# Completing a square for each off-diagonal term: one S–H σ bond and one S–O σ bond of the cation [SiH3]O[SH2+] with its O–S bond stretched to 1.80 Å

The cation H₅OSSi⁺ (SMILES [SiH3]O[SH2+]), with its O–S bond stretched from 1.56 to 1.80 Å. Bond lengths in Å: S–H8 1.38. We keep 4 electrons in 4 localized RHF/def2-SVP orbitals, and freeze the other 38. Filled in the mean field: 1 = σ(S–H8), 2 = σ(O–S). Empty: 3 = σ*(O–S), 4 = σ*(S–H8). Only the repulsion integrals that round to at least 30 millihartree in size are kept, and the mean field of the others is included in h.

H = Σ h_pq E_pq + ½ Σ (pq|rs) (E_pq E_rs − δ_qr E_ps), where E_pq = a†_p↑ a_q↑ + a†_p↓ a_q↓. It is defined by these rounded integrals, in units of 10 millihartree, with h_pq = h_qp and (pq|rs) = (qp|rs) = (rs|pq). Any others are zero.
h11 = −230, h22 = −225, h33 = −167, h44 = −153, h12 = −7, h14 = −8, h23 = 5, h34 = −1
(11|11) = 64, (11|22) = 33, (11|33) = 35, (11|44) = 55, (22|22) = 61, (22|33) = 55, (22|44) = 32, (33|33) = 53, (33|44) = 33, (44|44) = 53
(14|14) = 13, (23|23) = 16
(11|14) = −3, (11|23) = −7, (22|14) = 6, (22|23) = 9, (33|14) = 6, (33|23) = 8, (44|14) = −6, (44|23) = −6

Proved bounds are rounded outwards, the gaps between them come from the printed numbers, and a number after “at most” is rounded up. Means, estimates and other approximate numbers below are rounded one at a time, so a list of them can miss its exact total in the last digit, and one that shows as zero may just be small. The bounds and gains that are used to compare choices come from unrounded coefficients, so a proof with rounded ones can differ from them. Choices that are combined are tuned again together, so their gains do not simply add.

The aim is to bound the lowest energy E with two up and two down electrons from below, by using the Cauchy–Schwarz inequality to trade every term that moves electrons for terms that only count them.

## A trial state

H is small enough to diagonalize numerically, so we use the ground state and its energy to choose a short trial state, allowing up to nine configurations and 30 determinants in all. For an upper bound, mix these configurations, where |↑20↓⟩ means a†_1↑ a†_2↑ a†_2↓ a†_4↓ acting on the vacuum, and so on:
φ1 = |2200⟩
φ2 = |2020⟩
φ3 = |0202⟩
φ4 = |0022⟩
φ5 = |↑20↓⟩ − |↓20↑⟩
The determinant |2200⟩ has the energy −2·230 − 2·225 + 64 + 61 + 4·33 = −653. By the Slater–Condon rules, the lower triangle of ⟨φi|H + 653|φj⟩ is
φ1: 0
φ2: 16, 116
φ3: 13, 0, 139
φ4: 0, 13, 16, 251
φ5: 2, 0, −4, 0, 158
Take ψ = 100 φ1 − 14 φ2 − 9 φ3 + φ4 − φ5. Then ⟨ψ|H + 653|ψ⟩ = −34920 and ⟨ψ|ψ⟩ = 10280, so E ≤ −653 − 34920/10280 ≤ −656.39.

## The terms to pay for

Write a1 = a_1↑ and b1 = a_1↓, x1 = a1†a1 and y1 = b1†b1 for their occupations, x1′ = 1 − x1, and so on. Let D be the part of H that is diagonal in these occupations. The ground state can be taken even or odd under reversing all spins. Then a term and its mirror image have the same mean, so we add their coefficients, and we average over each determinant and its mirror image. Measured from −653, D has the values
|2200⟩ 0, |2↑↓0⟩ 56, |↑2↓0⟩ 62, |↑20↓⟩ 66, |2↑0↓⟩ 74, |↑↓↓↑⟩ 92, |↑↓20⟩ 114, |2020⟩ 116, |↑↓↑↓⟩ 121, |↑↑↓↓⟩ 121, |02↑↓⟩ 135, |20↑↓⟩ 137, |↑↓02⟩ 139, |0202⟩ 139, |0220⟩ 171, |↑02↓⟩ 180, |0↑2↓⟩ 186, |0↑↓2⟩ 193, |2002⟩ 198, |↑0↓2⟩ 201, |0022⟩ 251

The amplitude of a single hop can depend on the other occupations. Wherever the hop can act, we can rewrite it by using x + x′ = 1 and the fixed numbers of electrons: the x add up to 2 and the y add up to 2. We choose the form whose pieces will be cheapest, which usually means factors that are rarely 1 in ψ:
a2†a1: −14 becomes −14 x3′ − 14 x3
a3†a2: 10 − 14 x1 − 14 y1 + 18 y2 + 16 y3 − 12 x4 − 12 y4 becomes 2 x1′ + 30 y1′ − 2 y2′ − 28 y4
a4†a1: −16 − 6 y1 + 12 x2 + 12 y2 + 12 x3 + 12 y3 − 12 y4 becomes 18 y1′ + 2 y4′ − 22 y4
a4†a3: −2 becomes −2 x1′ − 2 x1

The rest of H is then Σ t (X + X†), with these terms.

| term | X | t | 2t ⟨X⟩ in ψ |
| --- | --- | --- | --- |
| 1 | a1†b4†b1a4 | 13 | 0.00 |
| 2 | a2†b3†b2a3 | 16 | 0.00 |
| 3 | a3†b3†b2a2 | 16 | −4.39 |
| 4 | a4†b4†b1a1 | 13 | −2.31 |
| 5 | x3a2†a1 | −14 | 0.00 |
| 6 | x3′a2†a1 | −14 | 0.00 |
| 7 | x1′a3†a2 | 2 | 0.00 |
| 8 | y1′a3†a2 | 30 | 0.00 |
| 9 | y2′a3†a2 | −2 | 0.00 |
| 10 | y4a3†a2 | −28 | 0.00 |
| 11 | y1′a4†a1 | 18 | 0.03 |
| 12 | y4a4†a1 | −22 | −0.04 |
| 13 | y4′a4†a1 | 2 | −0.04 |
| 14 | x1a4†a3 | −2 | 0.00 |
| 15 | x1′a4†a3 | −2 | 0.00 |

## Choosing how to factor each term

If X = ±A†B, and α and β are positive with αβ ≥ t², then
α A†A + β B†B + t (X + X†) = (αA ± tB)†(αA ± tB)/α + (β − t²/α) B†B ≥ 0.
So the term can be traded for −α A†A − β B†B, which is diagonal. In a state where these two have the means p and q, the best ratio is α/β = q/p, and the trade costs 2|t| √(pq). We want the factoring with the smallest pq, among those with at most two fermion operators in each factor. To estimate p and q, use ψ, adding 0.001 to the probability of every determinant, without normalizing again, so that none is free.

Term 2, a2†b3†b2a3:
(b3a2)†(b2a3): ⟨x2y3⟩ ≈ 0.009 and ⟨x3y2⟩ ≈ 0.009, which costs about 0.29
−(b2†a2)†(b3†a3): ⟨x2y2′⟩ ≈ 0.009 and ⟨x3y3′⟩ ≈ 0.009, which costs about 0.29
(a3†a2)†(b3†b2): ⟨x2x3′⟩ ≈ 0.9928 and ⟨y2y3′⟩ ≈ 0.9928, which costs about 31.77
(b2†b3)†(a2†a3): ⟨y2′y3⟩ ≈ 0.0312 and ⟨x2′x3⟩ ≈ 0.0312, which costs about 1.00
−(a3†b3)†(a2†b2): ⟨x3′y3⟩ ≈ 0.009 and ⟨x2′y2⟩ ≈ 0.009, which costs about 0.29
(a3†b2†)†(a2†b3†): ⟨x3′y2′⟩ ≈ 0.009 and ⟨x2′y3′⟩ ≈ 0.009, which costs about 0.29
Take (b3a2)†(b2a3).

Term 3, a3†b3†b2a2:
(b3a3)†(b2a2): ⟨x3y3⟩ ≈ 0.02816 and ⟨x2y2⟩ ≈ 0.98984, which costs about 5.34
−(b2†a3)†(b3†a2): ⟨x3y2′⟩ ≈ 0.02816 and ⟨x2y3′⟩ ≈ 0.98984, which costs about 5.34
(a2†a3)†(b3†b2): ⟨x2′x3⟩ ≈ 0.0312 and ⟨y2y3′⟩ ≈ 0.9928, which costs about 5.63
(b2†b3)†(a3†a2): ⟨y2′y3⟩ ≈ 0.0312 and ⟨x2x3′⟩ ≈ 0.9928, which costs about 5.63
−(a2†b3)†(a3†b2): ⟨x2′y3⟩ ≈ 0.02816 and ⟨x3′y2⟩ ≈ 0.98984, which costs about 5.34
(a2†b2†)†(a3†b3†): ⟨x2′y2′⟩ ≈ 0.02816 and ⟨x3′y3′⟩ ≈ 0.98984, which costs about 5.34
Take (b3a3)†(b2a2).

Term 4, a4†b4†b1a1:
(b4a4)†(b1a1): ⟨x4y4⟩ ≈ 0.017 and ⟨x1y1⟩ ≈ 1.001, which costs about 3.39
−(b1†a4)†(b4†a1): ⟨x4y1′⟩ ≈ 0.017 and ⟨x1y4′⟩ ≈ 1.001, which costs about 3.39
(a1†a4)†(b4†b1): ⟨x1′x4⟩ ≈ 0.0201 and ⟨y1y4′⟩ ≈ 1.0039, which costs about 3.69
(b1†b4)†(a4†a1): ⟨y1′y4⟩ ≈ 0.0201 and ⟨x1x4′⟩ ≈ 1.0039, which costs about 3.69
−(a1†b4)†(a4†b1): ⟨x1′y4⟩ ≈ 0.017 and ⟨x4′y1⟩ ≈ 1.001, which costs about 3.39
(a1†b1†)†(a4†b4†): ⟨x1′y1′⟩ ≈ 0.017 and ⟨x4′y4′⟩ ≈ 1.001, which costs about 3.39
Take (b4a4)†(b1a1).

Term 8, y1′a3†a2:
(b1†a3)†(b1†a2): ⟨x3y1′⟩ ≈ 0.0091 and ⟨x2y1′⟩ ≈ 0.0170, which costs about 0.75
−(a2†b1†)†(a3†b1†): ⟨x2′y1′⟩ ≈ 0.0091 and ⟨x3′y1′⟩ ≈ 0.0170, which costs about 0.75
(y1′)†(a3†a2): ⟨y1′⟩ ≈ 0.02607 and ⟨x2x3′⟩ ≈ 0.99284, which costs about 9.65
(a2†a3)†(y1′): ⟨x2′x3⟩ ≈ 0.0312 and ⟨y1′⟩ ≈ 0.0261, which costs about 1.71
Take (b1†a3)†(b1†a2).

Term 12, y4a4†a1:
(b4a4)†(b4a1): ⟨x4y4⟩ ≈ 0.0170 and ⟨x1y4⟩ ≈ 0.0091, which costs about 0.55
−(a1†b4)†(a4†b4): ⟨x1′y4⟩ ≈ 0.0170 and ⟨x4′y4⟩ ≈ 0.0091, which costs about 0.55
(y4)†(a4†a1): ⟨y4⟩ ≈ 0.0261 and ⟨x1x4′⟩ ≈ 1.0039, which costs about 7.12
(a1†a4)†(y4): ⟨x1′x4⟩ ≈ 0.0201 and ⟨y4⟩ ≈ 0.0261, which costs about 1.01
Take (b4a4)†(b4a1).

## Balancing the squares

Factor the other terms by the same rule. The bound will be the lowest value of what is left of D, so no determinant may be lowered too far. Each proof is tuned with a small margin for rounding and a slight preference for small α and β, which can lower its bound a little. With the ratios that suit ψ, |0022⟩ would be left at about −56.3. Shifting the ratios numerically, to make the lowest value as high as possible, gives these.

| term | t | X | α A†A | β B†B | slack in ψ |
| --- | --- | --- | --- | --- | --- |
| 1 | 13 | (b4a1)†(b1a4) | 13 x1y4 | 13 x4y1 | 0.01 |
| 2 | 16 | (b3a2)†(b2a3) | 16 x2y3 | 16 x3y2 | 0.00 |
| 3 | 16 | (b3a3)†(b2a2) | 63.2 x3y3 | 4.06 x2y2 | 0.81 |
| 4 | 13 | (b4a4)†(b1a1) | 56 x4y4 | 3.02 x1y1 | 1.13 |
| 5 | −14 | (a3a2)†(a3a1) | 13.34 x2x3 | 14.7 x1x3 | 0.28 |
| 6 | −14 | −(a1†a3†)†(a2†a3†) | 6.72 x1′x3′ | 29.2 x2′x3′ | 0.05 |
| 7 | 2 | −(a1†a2†)†(a1†a3†) | 4.52 x1′x2′ | 0.89 x1′x3′ | 0.01 |
| 8 | 30 | (b1†a3)†(b1†a2) | 30.8 x3y1′ | 29.23 x2y1′ | 0.24 |
| 9 | −2 | (b2†a3)†(b2†a2) | 2.12 x3y2′ | 1.89 x2y2′ | 0.04 |
| 10 | −28 | (b4a3)†(b4a2) | 65.2 x3y4 | 12.03 x2y4 | 0.10 |
| 11 | 18 | (b1†a4)†(b1†a1) | 19.7 x4y1′ | 16.45 x1y1′ | 0.19 |
| 12 | −22 | (b4a4)†(b4a1) | 15.77 x4y4 | 30.7 x1y4 | 0.09 |
| 13 | 2 | (b4†a4)†(b4†a1) | 14 x4y4′ | 0.29 x1y4′ | 0.25 |
| 14 | −2 | (a4a1)†(a3a1) | 3.05 x1x4 | 1.32 x1x3 | 0.03 |
| 15 | −2 | −(a1†a3†)†(a1†a4†) | 1.55 x1′x3′ | 2.59 x1′x4′ | 0.01 |

What is left of D is
|2200⟩ −7.37, |2↑↓0⟩ 27.735, |↑2↓0⟩ 10.99, |↑20↓⟩ −6.845, |2↑0↓⟩ 12.4, |↑↓↓↑⟩ 2.07, |↑↓20⟩ −6.95, |2020⟩ 31.35, |↑↓↑↓⟩ −0.11, |↑↑↓↓⟩ 37.59, |02↑↓⟩ 2.3, |20↑↓⟩ 40.69, |↑↓02⟩ −6.86, |0202⟩ −6.95, |0220⟩ −4.22, |↑02↓⟩ 12.835, |0↑2↓⟩ −6.31, |0↑↓2⟩ 9.115, |2002⟩ 34.26, |↑0↓2⟩ 30.76, |0022⟩ −6.31
Its lowest value gives E ≥ −653 − 7.37 = −660.37. That is at most 3.98 below the upper bound. The slacks in the table account for 3.24, and determinants that are left above the lowest for 0.74.

## Looking for better squares

No ratios can do much better with these squares, because they can't rule out a mixture of determinants with about these probabilities, each including its mirror image, in which the terms lower the energy by as much as the squares allow:
|2200⟩ 0.874, |↑20↓⟩ 0.027, |↑↓20⟩ 0.047, |↑↓02⟩ 0.020, |0202⟩ 0.020, |0↑2↓⟩ 0.0051, |0022⟩ 0.0060
These are rounded, and any under 0.000001 are left out, so they may not add up to exactly 1.

A new square can help only if it rules that mixture out.
- Another factoring can help only if its pq is smaller for the mixture.
- Putting 1 = a†a + aa† between A† and B, for any spin orbital, gives factors with one more fermion operator, which lower fewer determinants.
- A square of two products lets its term lower the energy, whatever its sign in ψ. If the term doesn't really lower the energy, add a third product that cancels the other two on ψ. Its cross terms change other terms' coefficients.

For each term, we scan all the other factorings, and all the ways to insert 1 just once in its present factoring, to find which cost least for the mixture. We also scan the terms' factors for a third product that cancels well. The candidates are the most promising few of each kind, judged by their costs and by the terms' signs in ψ.

With the best unrounded ratios, the squares so far give about −660.29. Here are the candidates that the scan picks, with costs from the unrounded probabilities, and each with the rise from that when all the ratios are balanced again (computed, not proved).
1. Square b4a1 + b1a4 − 0.22 b4a4 for term 1. That term's full cost for the mixture is 0.61, and it contributes 0.00 in ψ. Rise: 0.30.
2. Factor some of term 2 as −(b2†a2)†(b3†a3). Its cost for the mixture goes from 0.84 to 0.00. Rise: 0.35.
3. Factor some of term 3 as (a2†b2†)†(a3†b3†). Its cost for the mixture goes from 7.42 to 2.41. Rise: 0.96.
4. Insert x2 + x2′ in term 3, for −(a2†b3a3)†(x2b2). Its cost for the mixture goes from 7.42 to 5.51. Rise: 0.99.
5. Insert x2 + x2′ in term 4, for −(b4a4a2)†(b1a2a1) + (a2†b4a4)†(a2†b1a1). Its cost for the mixture goes from 5.24 to 4.24. Rise: 0.24.
6. Insert y3 + y3′ in term 8, for (b1†b3a3)†(b1†b3a2) + (b1†b3†a3)†(b1†b3†a2). Its cost for the mixture goes from 2.13 to 0.56. Rise: 0.38.
We add them in turn, largest rise first, and keep up to four that each gain more than 0.03 plus 6% of the gap to the upper bound, both alone and on top of those already kept. If together they close less than 15% of that gap, we keep none.
Take candidates 1, 4 and 6, for a bound of about −658.42. The other large rises overlap with these.

What can't be ruled out now is a mixture of determinants with about these probabilities, each including its mirror image, in which the terms lower the energy by as much as the squares allow:
|2200⟩ 0.926, |↑20↓⟩ 0.0077, |2020⟩ 0.0069, |02↑↓⟩ 0.0092, |↑↓02⟩ 0.031, |0202⟩ 0.0036, |↑02↓⟩ 0.0079, |0022⟩ 0.0071
These are rounded, and any under 0.000001 are left out, so they may not add up to exactly 1.

With the best unrounded ratios, the squares so far give about −658.42. Here are the candidates that the scan picks, with costs from the unrounded probabilities, and each with the rise from that when all the ratios are balanced again (computed, not proved).
1. Factor some of term 4 as (a1†b1†)†(a4†b4†). Its cost for the mixture goes from 5.14 to 3.55. Rise: 0.12.
2. Insert x2 + x2′ in term 4, for −(b4a4a2)†(b1a2a1) + (a2†b4a4)†(a2†b1a1). Its cost for the mixture goes from 5.14 to 3.79. Rise: 0.46.
3. Insert y3 + y3′ in term 10, for (b4b3a3)†(b4b3a2) + (b3†b4a3)†(b3†b4a2). Its cost for the mixture goes from 1.17 to 0.63. Rise: 0.22.
4. Factor some of term 12 as −(a1†b4)†(a4†b4). Its cost for the mixture goes from 1.38 to 0.86. Rise: 0.12.
5. Insert x4 + x4′ in term 12, for −(x4b4)†(a4†b4a1). Its cost for the mixture goes from 1.38 to 0.80. Rise: 0.27.
Take candidates 2 and 3, for a bound of about −657.78. The other large rises overlap with these.

We allow only two rounds, so we stop here.

## The improved proof

With |A|² = A†A, subtract
13|b4a1 + b1a4 − 0.22 b4a4|², which takes 13 x1y4 + 13 x4y1 + 0.6292 x4y4 from D
That leaves t = 0 for term 1 and t = −16.28 for term 12.

| term | t | X | α A†A | β B†B | slack in ψ |
| --- | --- | --- | --- | --- | --- |
| 2 | 16 | (b3a2)†(b2a3) | 16 x2y3 | 16 x3y2 | 0.00 |
| 3 | 16 | −(a2†b3a3)†(x2b2) | 106 x2′x3y3 | 2.42 x2y2 | 0.02 |
| 4 | 13 | −(b4a4a2)†(b1a2a1) | 78.2 x2x4y4 | 2.17 x1x2y1 | 0.45 |
| 4 | 13 | (a2†b4a4)†(a2†b1a1) | 33.3 x2′x4y4 | 5.08 x1x2′y1 | 0.06 |
| 5 | −14 | (a3a2)†(a3a1) | 29.3 x2x3 | 6.69 x1x3 | 0.13 |
| 6 | −14 | −(a1†a3†)†(a2†a3†) | 6.27 x1′x3′ | 31.3 x2′x3′ | 0.05 |
| 7 | 2 | −(a1†a2†)†(a1†a3†) | 7.3 x1′x2′ | 0.55 x1′x3′ | 0.01 |
| 8 | 30 | (b1†b3a3)†(b1†b3a2) | 26.24 x3y1′y3 | 34.3 x2y1′y3 | 0.00 |
| 8 | 30 | (b1†b3†a3)†(b1†b3†a2) | 57.3 x3y1′y3′ | 15.71 x2y1′y3′ | 0.13 |
| 9 | −2 | (b2†a3)†(b2†a2) | 1.39 x3y2′ | 2.89 x2y2′ | 0.03 |
| 10 | −28 | (b4b3a3)†(b4b3a2) | 16.07 x3y3y4 | 48.8 x2y3y4 | 0.00 |
| 10 | −28 | (b3†b4a3)†(b3†b4a2) | 46.9 x3y3′y4 | 16.72 x2y3′y4 | 0.13 |
| 11 | 18 | (b1†a4)†(b1†a1) | 12.32 x4y1′ | 26.3 x1y1′ | 0.13 |
| 12 | −16.28 | (b4a4)†(b4a1) | 9.79 x4y4 | 27.1 x1y4 | 0.05 |
| 13 | 2 | (b4†a4)†(b4†a1) | 16 x4y4′ | 0.25 x1y4′ | 0.21 |
| 14 | −2 | (a4a1)†(a3a1) | 3.92 x1x4 | 1.03 x1x3 | 0.02 |
| 15 | −2 | −(a1†a3†)†(a1†a4†) | 0.84 x1′x3′ | 4.78 x1′x4′ | 0.01 |

What is left of D is
|2200⟩ −4.84, |2↑↓0⟩ 30.82, |↑2↓0⟩ −3.885, |↑20↓⟩ −4.165, |2↑0↓⟩ 8.285, |↑↓↓↑⟩ −4.035, |↑↓20⟩ −4.435, |2020⟩ −4.44, |↑↓↑↓⟩ −3.935, |↑↑↓↓⟩ 10.655, |02↑↓⟩ −3.915, |20↑↓⟩ 51.63, |↑↓02⟩ −4.2742, |0202⟩ −4.4492, |0220⟩ 41.96, |↑02↓⟩ −3.755, |0↑2↓⟩ 4.185, |0↑↓2⟩ −4.0642, |2002⟩ 60.8808, |↑0↓2⟩ 66.0158, |0022⟩ 37.9608
Its lowest value gives E ≥ −653 − 4.84 = −657.84. That is at most 1.45 below the upper bound. The slacks in the table account for 1.43, the squares of three products for 0.00, and determinants that are left above the lowest for 0.02.

## Result

So −657.84 ≤ E ≤ −656.39 is proved for this Hamiltonian. The window is 1.45 wide (about 14 millihartree), against the 3.39 by which the upper bound lies below the lowest determinant. Diagonalizing in floating point gives E ≈ −656.43, which isn't part of the proof.

# The same method for 4 electrons in 4 orbitals of the cation [SiH3]O[SH2+] with its O–S bond stretched to 3.65 Å

The cation H₅OSSi⁺ (SMILES [SiH3]O[SH2+]), with its O–S bond stretched from 1.56 to 3.65 Å. Bond lengths in Å: S–H8 1.38. We keep 4 electrons in 4 localized RHF/def2-SVP orbitals, and freeze the other 38. Filled in the mean field: 1 = σ(S–H8), 2 = p(S). Empty: 3 = p(O), 4 = σ*(S–H8). Only the repulsion integrals that round to at least 30 millihartree in size are kept, and the mean field of the others is included in h.

H = Σ h_pq E_pq + ½ Σ (pq|rs) (E_pq E_rs − δ_qr E_ps), where E_pq = a†_p↑ a_q↑ + a†_p↓ a_q↓. It is defined by these rounded integrals, in units of 10 millihartree, with h_pq = h_qp and (pq|rs) = (qp|rs) = (rs|pq). Any others are zero.
h11 = −219, h22 = −167, h33 = −99, h44 = −146, h14 = −9, h23 = −22
(11|11) = 62, (11|22) = 37, (11|33) = 16, (11|44) = 54, (22|22) = 42, (22|33) = 22, (22|44) = 35, (33|33) = 66, (33|44) = 15, (44|44) = 53
(14|14) = 13, (23|23) = 7
(11|14) = −4, (11|23) = 7, (22|14) = 6, (22|23) = 7, (33|23) = −14, (44|14) = −6, (44|23) = 7

The aim is to bound the lowest energy E with two up and two down electrons from below, by using the Cauchy–Schwarz inequality to trade every term that moves electrons for terms that only count them.

## A trial state

H is small enough to diagonalize numerically, so we use the ground state and its energy to choose a short trial state, allowing up to nine configurations and 30 determinants in all. For an upper bound, mix these configurations, where |2↑↓0⟩ means a†_1↑ a†_1↓ a†_2↑ a†_3↓ acting on the vacuum, and so on:
φ1 = |2↑↓0⟩ − |2↓↑0⟩
φ2 = |2200⟩
φ3 = |2020⟩
φ4 = |0202⟩
φ5 = |0↑↓2⟩ − |0↓↑2⟩
φ6 = |↑↑↓↓⟩ − |↑↓↑↓⟩ − |↓↑↓↑⟩ + |↓↓↑↑⟩
φ7 = |↑02↓⟩ − |↓02↑⟩
φ8 = |0022⟩
The determinant |2↑↓0⟩ has the energy −2·219 − 167 − 99 + 62 + 2·37 + 2·16 + 22 = −514. By the Slater–Condon rules, the lower triangle of ⟨φi|H + 514|φj⟩ is
φ1: 14
φ2: −2, −6
φ3: −44, 7, 70
φ4: 0, 13, 0, 123
φ5: 26, 0, 0, −2, 276
φ6: −28, 0, 0, 0, −36, 328
φ7: 0, 0, −26, 0, 0, −88, 292
φ8: 0, 0, 13, 7, −44, 0, −30, 203
Take ψ = 38 φ1 − 50 φ2 + 27 φ3 + 5 φ4 − 3 φ5 + 3 φ6 + 3 φ7 − 2 φ8. Then ⟨ψ|H + 514|ψ⟩ = −59003 and ⟨ψ|ψ⟩ = 6218, so E ≤ −514 − 59003/6218 ≤ −523.48.

## The terms to pay for

The ground state can be taken even or odd under reversing all spins. Then a term and its mirror image have the same mean, so we add their coefficients, and we average over each determinant and its mirror image. Measured from −514, D has the values
|2200⟩ −6, |2↑↓0⟩ 0, |2↑0↓⟩ 29, |↑2↓0⟩ 31, |20↑↓⟩ 35, |↑↓↓↑⟩ 42, |↑20↓⟩ 55, |↑↓↑↓⟩ 62, |↑↑↓↓⟩ 62, |2020⟩ 70, |2002⟩ 89, |↑↓02⟩ 91, |↑0↓2⟩ 98, |02↑↓⟩ 99, |↑↓20⟩ 102, |0202⟩ 123, |0↑↓2⟩ 131, |↑02↓⟩ 133, |0220⟩ 164, |0↑2↓⟩ 171, |0022⟩ 203

The amplitude of a single hop can depend on the other occupations. Wherever the hop can act, we can rewrite it by using x + x′ = 1 and the fixed numbers of electrons: the x add up to 2 and the y add up to 2. We choose the form whose pieces will be cheapest, which usually means factors that are rarely 1 in ψ:
a3†a2: −44 + 14 x1 + 14 y1 + 14 y2 − 28 y3 + 14 x4 + 14 y4 becomes −2 x1′ − 2 x1 − 42 y3
a4†a1: −18 − 8 y1 + 12 x2 + 12 y2 − 12 y4 becomes 6 y1′ − 2 y1 − 12 x2′ − 12 y2′ − 12 y4

The rest of H is then Σ t (X + X†), with these terms.

| term | X | t | 2t ⟨X⟩ in ψ |
| --- | --- | --- | --- |
| 1 | a1†b4†b1a4 | 13 | 0.11 |
| 2 | a2†b3†b2a3 | 7 | 3.31 |
| 3 | a3†b3†b2a2 | 7 | −3.06 |
| 4 | a4†b4†b1a1 | 13 | −2.22 |
| 5 | x1a3†a2 | −2 | 0.56 |
| 6 | x1′a3†a2 | −2 | 0.00 |
| 7 | y3a3†a2 | −42 | −14.18 |
| 8 | y1a4†a1 | −2 | −0.20 |
| 9 | y1′a4†a1 | 6 | −0.05 |
| 10 | x2′a4†a1 | −12 | −0.69 |
| 11 | y2′a4†a1 | −12 | −0.69 |
| 12 | y4a4†a1 | −12 | 0.09 |

## Choosing how to factor each term

Term 1, a1†b4†b1a4:
(b4a1)†(b1a4): ⟨x1y4⟩ ≈ 0.0133 and ⟨x4y1⟩ ≈ 0.0133, which costs about 0.35
−(b1†a1)†(b4†a4): ⟨x1y1′⟩ ≈ 0.0133 and ⟨x4y4′⟩ ≈ 0.0133, which costs about 0.35
(a4†a1)†(b4†b1): ⟨x1x4′⟩ ≈ 1.000 and ⟨y1y4′⟩ ≈ 1.000, which costs about 26.00
(b1†b4)†(a1†a4): ⟨y1′y4⟩ ≈ 0.024 and ⟨x1′x4⟩ ≈ 0.024, which costs about 0.62
−(a4†b4)†(a1†b1): ⟨x4′y4⟩ ≈ 0.0133 and ⟨x1′y1⟩ ≈ 0.0133, which costs about 0.35
(a4†b1†)†(a1†b4†): ⟨x4′y1′⟩ ≈ 0.0133 and ⟨x1′y4′⟩ ≈ 0.0133, which costs about 0.35
Take (b4a1)†(b1a4).

Term 4, a4†b4†b1a1:
(b4a4)†(b1a1): ⟨x4y4⟩ ≈ 0.01656 and ⟨x1y1⟩ ≈ 0.99276, which costs about 3.33
−(b1†a4)†(b4†a1): ⟨x4y1′⟩ ≈ 0.01656 and ⟨x1y4′⟩ ≈ 0.99276, which costs about 3.33
(a1†a4)†(b4†b1): ⟨x1′x4⟩ ≈ 0.0239 and ⟨y1y4′⟩ ≈ 1.0001, which costs about 4.02
(b1†b4)†(a4†a1): ⟨y1′y4⟩ ≈ 0.0239 and ⟨x1x4′⟩ ≈ 1.0001, which costs about 4.02
−(a1†b4)†(a4†b1): ⟨x1′y4⟩ ≈ 0.01656 and ⟨x4′y1⟩ ≈ 0.99276, which costs about 3.33
(a1†b1†)†(a4†b4†): ⟨x1′y1′⟩ ≈ 0.01656 and ⟨x4′y4′⟩ ≈ 0.99276, which costs about 3.33
Take (b4a4)†(b1a1).

Term 7, y3a3†a2:
(b3a3)†(b3a2): ⟨x3y3⟩ ≈ 0.1298 and ⟨x2y3⟩ ≈ 0.2456, which costs about 15.00
−(a2†b3)†(a3†b3): ⟨x2′y3⟩ ≈ 0.1298 and ⟨x3′y3⟩ ≈ 0.2456, which costs about 15.00
(y3)†(a3†a2): ⟨y3⟩ ≈ 0.3753 and ⟨x2x3′⟩ ≈ 0.6547, which costs about 41.64
(a2†a3)†(y3): ⟨x2′x3⟩ ≈ 0.36935 and ⟨y3⟩ ≈ 0.37535, which costs about 31.28
Take (b3a3)†(b3a2).

Term 11, y2′a4†a1:
(b2†a4)†(b2†a1): ⟨x4y2′⟩ ≈ 0.014 and ⟨x1y2′⟩ ≈ 0.361, which costs about 1.71
−(a1†b2†)†(a4†b2†): ⟨x1′y2′⟩ ≈ 0.014 and ⟨x4′y2′⟩ ≈ 0.361, which costs about 1.71
(y2′)†(a4†a1): ⟨y2′⟩ ≈ 0.375 and ⟨x1x4′⟩ ≈ 1.000, which costs about 14.70
(a1†a4)†(y2′): ⟨x1′x4⟩ ≈ 0.0239 and ⟨y2′⟩ ≈ 0.3753, which costs about 2.27
Take (b2†a4)†(b2†a1).

## Balancing the squares

Factor the other terms by the same rule. With the ratios that suit ψ, |↑0↓2⟩ would be left at about −145.3. Shifting the ratios numerically, to make the lowest value as high as possible, gives these.

| term | t | X | α A†A | β B†B | slack in ψ |
| --- | --- | --- | --- | --- | --- |
| 1 | 13 | (b4a1)†(b1a4) | 13 x1y4 | 13 x4y1 | 0.23 |
| 2 | 7 | (b3a2)†(b2a3) | 7 x2y3 | 7 x3y2 | 6.62 |
| 3 | 7 | (b3a3)†(b2a2) | 3.05 x3y3 | 16.1 x2y2 | 3.84 |
| 4 | 13 | (b4a4)†(b1a1) | 29.7 x4y4 | 5.7 x1y1 | 3.61 |
| 5 | −2 | (a3a1)†(a2a1) | 1.83 x1x3 | 2.19 x1x2 | 2.59 |
| 6 | −2 | −(a1†a2†)†(a1†a3†) | 0.18 x1′x2′ | 23 x1′x3′ | 0.16 |
| 7 | −42 | (b3a3)†(b3a2) | 80.5 x3y3 | 21.92 x2y3 | 0.72 |
| 8 | −2 | (b1a4)†(b1a1) | 4.75 x4y1 | 0.85 x1y1 | 0.66 |
| 9 | 6 | (b1†a4)†(b1†a1) | 6 x4y1′ | 6 x1y1′ | 0.03 |
| 10 | −12 | (a1†a2†)†(a2†a4†) | 68.6 x1′x2′ | 2.1 x2′x4′ | 0.39 |
| 11 | −12 | (b2†a4)†(b2†a1) | 21.9 x4y2′ | 6.58 x1y2′ | 1.73 |
| 12 | −12 | (b4a4)†(b4a1) | 11.62 x4y4 | 12.4 x1y4 | 0.23 |

What is left of D is
|2200⟩ −30.84, |2↑↓0⟩ −30.86, |2↑0↓⟩ −3.51, |↑2↓0⟩ −7.155, |20↑↓⟩ −12.62, |↑↓↓↑⟩ 36, |↑20↓⟩ 1.73, |↑↓↑↓⟩ −4.95, |↑↑↓↓⟩ −19.31, |2020⟩ −30.61, |2002⟩ −30.5, |↑↓02⟩ −0.345, |↑0↓2⟩ −30.475, |02↑↓⟩ 50.44, |↑↓20⟩ −4.475, |0202⟩ 36.58, |0↑↓2⟩ 8.88, |↑02↓⟩ −25.72, |0220⟩ 28.43, |0↑2↓⟩ 32.1, |0022⟩ −18.55
Its lowest value gives E ≥ −514 − 30.86 = −544.86. That is at most 21.38 below the upper bound. The slacks in the table account for 20.81, and determinants that are left above the lowest for 0.55. Rounding accounts for the remaining 0.02.

## Looking for better squares

No ratios can do much better with these squares, because they can't rule out a mixture of determinants with about these probabilities, each including its mirror image, in which the terms lower the energy by as much as the squares allow:
|2200⟩ 0.018, |2↑↓0⟩ 0.703, |↑↓↑↓⟩ 0.000020, |2020⟩ 0.095, |2002⟩ 0.156, |↑0↓2⟩ 0.027
These are rounded, and any under 0.000001 are left out, so they may not add up to exactly 1.

With the best unrounded ratios, the squares so far give about −544.74. Here are the candidates that the scan picks, with costs from the unrounded probabilities, and each with the rise from that when all the ratios are balanced again (computed, not proved).
1. Insert x4 + x4′ in term 1, for −(a4†b4a1)†(x4b1). Its cost for the mixture goes from 4.42 to 0.03. Rise: 2.30.
2. Square b4a1 + b1a4 − 0.1 b1a1 for term 1. That term's full cost for the mixture is 4.42, and it contributes 0.11 in ψ. Rise: 1.43.
3. Square b3a2 + b2a3 − 2.8 b3a3 for term 2. That term's full cost for the mixture is 4.92, and it contributes 3.31 in ψ. Rise: 8.13.
4. Factor some of term 4 as (a1†b1†)†(a4†b4†). Its cost for the mixture goes from 10.99 to 0.00. Rise: 3.86.
5. Insert x1 + x1′ in term 4, for −(a1†b4a4)†(x1b1). Its cost for the mixture goes from 10.99 to 2.99. Rise: 3.56.
6. Square b3a3 − b3a2 + 0.29 b2a3 for term 7. That term's full cost for the mixture is 15.36, and it contributes −14.18 in ψ. Rise: 0.00.
7. Factor some of term 11 as −(a1†b2†)†(a4†b2†). Its cost for the mixture goes from 8.08 to 1.87. Rise: 3.09.
8. Insert x1 + x1′ in term 11, for −(a1†b2†a4)†(x1b2†). Its cost for the mixture goes from 8.08 to 2.20. Rise: 2.95.
Take candidates 3 and 4, for a bound of about −530.44.

What can't be ruled out now is a mixture of determinants with about these probabilities, each including its mirror image, in which the terms lower the energy by as much as the squares allow:
|2200⟩ 0.073, |2↑↓0⟩ 0.844, |20↑↓⟩ 0.036, |↑↓↑↓⟩ 0.00036, |↑02↓⟩ 0.0084, |0022⟩ 0.038
These are rounded, and any under 0.000001 are left out, so they may not add up to exactly 1.

With the best unrounded ratios, the squares so far give about −530.44. Here are the candidates that the scan picks, with costs from the unrounded probabilities, and each with the rise from that when all the ratios are balanced again (computed, not proved).
1. Factor some of term 1 as (a4†b1†)†(a1†b4†). Its cost for the mixture goes from 0.59 to 0.11. Rise: 0.11.
2. Square b4a1 + b1a4 − 0.1 b1a1 for term 1. That term's full cost for the mixture is 0.59, and it contributes 0.11 in ψ. Rise: 0.38.
3. Insert y1 + y1′ in term 7, for (b3b1a3)†(b3b1a2) + (b1†b3a3)†(b1†b3a2). Its cost for the mixture goes from 11.76 to 3.53. Rise: 0.36.
4. Square b3a3 − b3a2 + 0.29 b2a3 for term 7. That term's full cost for the mixture is 11.76, and it contributes −14.18 in ψ. Rise: 0.00.
5. Insert y3 + y3′ in term 10, for (a1†a2†b3)†(a2†a4†b3) + (a1†a2†b3†)†(a2†a4†b3†). Its cost for the mixture goes from 3.29 to 0.32. Rise: 0.99.
6. Factor some of term 11 as −(a1†b2†)†(a4†b2†). Its cost for the mixture goes from 4.02 to 3.29. Rise: 0.11.
7. Insert x2 + x2′ in term 11, for −(b2†a4a2)†(b2†a2a1) + (a2†b2†a4)†(a2†b2†a1). Its cost for the mixture goes from 4.02 to 1.40. Rise: 1.19.
8. Square b4a4 − b4a1 + 0.14 b1a1 for term 12. That term's full cost for the mixture is 0.70, and it contributes 0.09 in ψ. Rise: 0.67.
Take candidates 7 and 8, for a bound of about −528.66. The other large rises overlap with these.

We allow only two rounds, so we stop here.

## The improved proof

With |A|² = A†A, subtract
7|b3a2 + b2a3 − 2.8 b3a3|², which takes 7 x2y3 + 7 x3y2 + 54.88 x3y3 from D
12|b4a4 − b4a1 + 0.14 b1a1|², which takes 12 x4y4 + 12 x1y4 + 0.2352 x1y1 from D
That leaves t = 0 for term 2, t = 11.32 for term 4, t = −2.8 for term 7, t = −0.32 for term 8 and t = 0 for term 12.

| term | t | X | α A†A | β B†B | slack in ψ |
| --- | --- | --- | --- | --- | --- |
| 1 | 13 | (b4a1)†(b1a4) | 13 x1y4 | 13 x4y1 | 0.23 |
| 3 | 7 | (b3a3)†(b2a2) | 10.4 x3y3 | 4.72 x2y2 | 0.11 |
| 4 | 1.3 | (b4a4)†(b1a1) | 7.1 x4y4 | 0.24 x1y1 | 0.07 |
| 4 | 10.02 | (a1†b1†)†(a4†b4†) | 55.1 x1′y1′ | 1.83 x4′y4′ | 0.50 |
| 5 | −2 | (a3a1)†(a2a1) | 2.33 x1x3 | 1.72 x1x2 | 2.47 |
| 6 | −2 | −(a1†a2†)†(a1†a3†) | 1.17 x1′x2′ | 3.43 x1′x3′ | 0.03 |
| 7 | −2.8 | (b3a3)†(b3a2) | 4.99 x3y3 | 1.58 x2y3 | 0.03 |
| 8 | −0.32 | (b1a4)†(b1a1) | 4.4 x4y1 | 0.03 x1y1 | 0.02 |
| 9 | 6 | (b1†a4)†(b1†a1) | 2.37 x4y1′ | 15.2 x1y1′ | 0.04 |
| 10 | −12 | (a1†a2†)†(a2†a4†) | 46.3 x1′x2′ | 3.12 x2′x4′ | 0.64 |
| 11 | −12 | −(b2†a4a2)†(b2†a2a1) | 70.8 x2x4y2′ | 2.04 x1x2y2′ | 0.28 |
| 11 | −12 | (a2†b2†a4)†(a2†b2†a1) | 22.5 x2′x4y2′ | 6.4 x1x2′y2′ | 0.52 |

What is left of D is
|2200⟩ −14.7752, |2↑↓0⟩ −14.7302, |2↑0↓⟩ 5.4148, |↑2↓0⟩ 8.2, |20↑↓⟩ −7.0802, |↑↓↓↑⟩ 33.215, |↑20↓⟩ 18.905, |↑↓↑↓⟩ −14.43, |↑↑↓↓⟩ −0.205, |2020⟩ −14.4552, |2002⟩ −1.9052, |↑↓02⟩ 4.8, |↑0↓2⟩ −0.52, |02↑↓⟩ 28.49, |↑↓20⟩ 11.785, |0202⟩ 38.28, |0↑↓2⟩ −14.21, |↑02↓⟩ −6.98, |0220⟩ 16.5, |0↑2↓⟩ 12.92, |0022⟩ −13.81
Its lowest value gives E ≥ −514 − 14.7752 = −528.7752. That is at most 5.30 below the upper bound. The slacks in the table account for 4.94, the squares of three products for 0.03, and determinants that are left above the lowest for 0.34. Rounding accounts for the remaining −0.01.

## Result

So, rounding outwards, −528.78 ≤ E ≤ −523.48 is proved for this Hamiltonian. The window is 5.30 wide (about 53 millihartree), against the 3.48 by which the upper bound lies below the lowest determinant. Diagonalizing in floating point gives E ≈ −523.51, which isn't part of the proof.